He⁺ in a spherical cavity with a metal wall: local-energy bounds

In atomic units, H = −½∇² − 2/r + 2/3 − 1.5/(9 − r²) acts in the 3D continuum region r < 3, with ψ = 0 at r = 3. The last two terms are the potentials of the charge that the nucleus and the electron induce on the grounded wall. Bound E, the lowest level with ℓ = 2, from both sides. Levels are counted within that sector.

Bounds are rounded outwards (lower ones down, upper ones up). Gaps come from the printed numbers.

Put r = 3x and write the radial function as r² f(x). On 0 < x < 1,
  Hf = [−(x − x³)f″ − (6 − 6x²)f′ − (12 − 9x − 12x² + 12x³)f]/(18x − 18x³).
The boundary condition is f(1) = 0. If f > 0 inside, E lies between the extremes of the local energy e = Hf/f (Barta). For e to stay finite, f needs f′(0) = −2f(0) (the cusp) and f″(1) = −(9/2)f′(1).

Degree 3 allows:
  f = (1 − x)(17 − 17x + 4x²) = 17 − 34x + 21x² − 4x³,
  f′ = −34 + 42x − 12x²,
  f″ = 42 − 24x,
  (18x − 18x³)·Hf = 267x − 462x² − 81x³ + 528x⁴ − 300x⁵ + 48x⁶,
  e = (89 + 24x − 68x² + 16x³)/(102 − 78x² + 24x³).
Expand both polynomials in x^j(1 − x)^(3 − j):
j | numerator | denominator | ratio
0 | 89 | 102 | 0.873
1 | 291 | 306 | 0.951
2 | 247 | 228 | 1.083
3 | 61 | 48 | 1.271
The denominators are positive, so f has no other zero and e is a weighted mean of the ratios. Rows 0 and 3, rounded outwards, prove 0.872 ≤ E ≤ 1.271.

Degree 7 does better:
  f = (1 − x)(1892 − 1892x − 14x² + 639x³ − 253x⁴ + 20x⁵ + 4x⁶) = 1892 − 3784x + 1878x² + 653x³ − 892x⁴ + 273x⁵ − 16x⁶ − 4x⁷,
  f′ = −3784 + 3756x + 1959x² − 3568x³ + 1365x⁴ − 96x⁵ − 28x⁶,
  f″ = 3756 + 3918x − 10704x² + 5460x³ − 480x⁴ − 168x⁵,
  (18x − 18x³)·Hf = 36144x − 72264x² − 642x³ + 86547x⁴ − 57060x⁵ − 1905x⁶ + 12828x⁷ − 3840x⁸ + 144x⁹ + 48x¹⁰,
  e = (12048 + 8x − 12246x² + 4349x³ + 1924x⁴ − 1136x⁵ + 80x⁶ + 16x⁷)/(11352 − 11436x² + 3750x³ + 2316x⁴ − 1398x⁵ + 144x⁶ + 24x⁷).
Expand both polynomials in x^j(1 − x)^(7 − j):
j | numerator | denominator | ratio
0 | 12048 | 11352 | 1.061311
1 | 84344 | 79464 | 1.061411
2 | 240810 | 226956 | 1.061043
3 | 364919 | 343890 | 1.061150
4 | 318700 | 300276 | 1.061357
5 | 161398 | 152082 | 1.061256
6 | 44130 | 41580 | 1.061328
7 | 5043 | 4752 | 1.061237
Rows 2 and 1, rounded outwards, prove 1.061042 ≤ E ≤ 1.061412. Subdivision sharpens that to 1.061206 ≤ E ≤ 1.061326, with e least near x = 0.39.

The next level in the sector is Δ ≈ 2.45 higher. Polynomials fitted to flatten e about a numerical solution's energy, checked exactly, give:
degree | lower | upper | gap/Δ | seconds
5 | 1.0574 | 1.0650 | 0.0031 | 0.008
7 | 1.061228 | 1.061279 | 2.1e-5 | 0.01
9 | 1.0612528 | 1.0612565 | 1.5e-6 | 0.01
11 | 1.061254651 | 1.061254744 | 3.8e-8 | 0.02

At E ≈ 1.0613 the eigenfunction's series begins 1 − 2x + 0.993x² + 0.346x³ − 0.477x⁴ + 0.165x⁵, and f/1892 begins 1 − 2x + 0.993x² + 0.345x³ − 0.471x⁴ + 0.144x⁵. The printed f of degree 7 has ⟨r⟩ ≈ 1.888, against 1.888 for the eigenfunction (both uncertified). Its bounds are 4.9e-5 Δ apart, while its mean energy agrees with E to 1e-8 Δ.

Local-energy bounds on the lowest level at four values of ℓ:
ℓ | lower | upper
0 | −1.5150 | −1.5149
1 | 0.1769 | 0.1770
2 | 1.0612 | 1.0613
3 | 1.9801 | 1.9802
So E lies above the lowest levels of ℓ = 0 and 1, and below every level of ℓ = 3.